Three bosons in a tilted box, in one dimension

Three bosons (ħ = m = 1) move in the continuum between hard walls at x = ±6, in the potential v(x) = 0.2x. They have the Rydberg-dressed repulsion w(r) = 1/[1 + r⁶]. E is the lowest level, and E′ the second level.

Bounds, including those on one-particle levels, are rounded outwards (lower ones down, upper ones up). Gaps come from the printed numbers.

The lowest one-particle levels are:
orbital | free wavenumber | energy to first order in v | certified at least
1 | (1/12)π | 0.034 + 0 | −0.566
2 | (1/6)π | 0.137 + 0 | −0.091
3 | (1/4)π | 0.308 + 0 | 0.298
4 | (1/3)π | 0.548 + 0 | 0.643
Dropping w gives E ≥ −3 × 0.566 = −1.698.

A preliminary trial state gives E ≤ −0.61. Bazley's inequality w ≥ P[P(w + c)⁻¹P]⁻¹P − c holds for any projection P and shift c > 0. If P keeps the orbital products with energy under the cutoff −0.61 + 3c, all others stay at or above −0.61, and a finite matrix gives the bound. Projected singly, the pairs in the orbitals (1,1,1), even or odd under exchange, would trade means for harmonic means:
pair | number | ⟨w⟩ | 1/⟨1/(w + 0.02)⟩ − 0.02
(1,1) even | 3 | 0.561 | 0.090
First order is about −1.698 + 3 × 0.561 ≈ −0.015. The cutoff −0.55 keeps four states and gives −1.269. The best trial state's main configurations in the first eight orbitals have these uncertified weights.
orbitals | energy | in that matrix's lowest state | in the best trial state
(1,1,2) | −2 × 0.566 − 0.091 = −1.223 | 0.1194 | 0.4006
(1,1,1) | −3 × 0.566 = −1.698 | 0.8736 | 0.3570
(1,1,3) | −2 × 0.566 + 0.298 = −0.834 | 0.0002 | 0.1697
(2,2,2) | −3 × 0.091 = −0.273 | left out | 0.0198
(1,2,3) | −0.566 − 0.091 + 0.298 = −0.359 | left out | 0.0167
(1,2,2) | −0.566 − 2 × 0.091 = −0.748 | 0.0068 | 0.0084
(1,1,4) | −2 × 0.566 + 0.643 = −0.489 | left out | 0.0060
all others | – | under 0.0005 | 0.0218

Rayleigh–Ritz gives upper bounds, and gaps are relative to w's effect, 1.08.
c | cutoff | states | lower | upper | gap | time
0.02 | −0.55 | 4 | −1.27 | −0.52 | 69% | 40 ms
0.3 | 0.29 | 12 | −0.77 | −0.57 | 19% | 40 ms
0.7 | 1.49 | 34 | −0.648 | −0.598 | 4.6% | 40 ms
1.5 | 3.89 | 117 | −0.6189 | −0.6119 | 0.65% | 60 ms
3 | 8.39 | 354 | −0.6154 | −0.6129 | 0.23% | 0.11 s
7 | 20.39 | 1314 | −0.61367 | −0.61331 | 0.033% | 1.1 s
So −0.61367 ≤ E ≤ −0.61331. The trial state has ⟨Σw⟩ ≈ 0.622 and largest natural occupations 2.604, 0.315, 0.068, 0.011.

The same method encloses the other states.
state | bound without w | main orbitals and weight | lower | upper | minus E
second level | −1.223 | (1,1,3), 30% | −0.28832 | −0.28801 | [0.32499, 0.32566]
third level | −0.834 | (1,1,4), 34% | 0.01680 | 0.01711 | [0.63011, 0.63078]

Other repulsions give:
w | E | E′ − E
0.1/[1 + r⁶] | [−1.53375, −1.53369] | [0.44569, 0.44580]
0.25/[1 + r⁶] | [−1.31487, −1.31459] | [0.40528, 0.40578]
0.5/[1 + r⁶] | [−1.01698, −1.01609] | [0.36004, 0.36169]
1.5/[1 + r⁶] | [−0.3684, −0.3643] | [0.3070, 0.3148]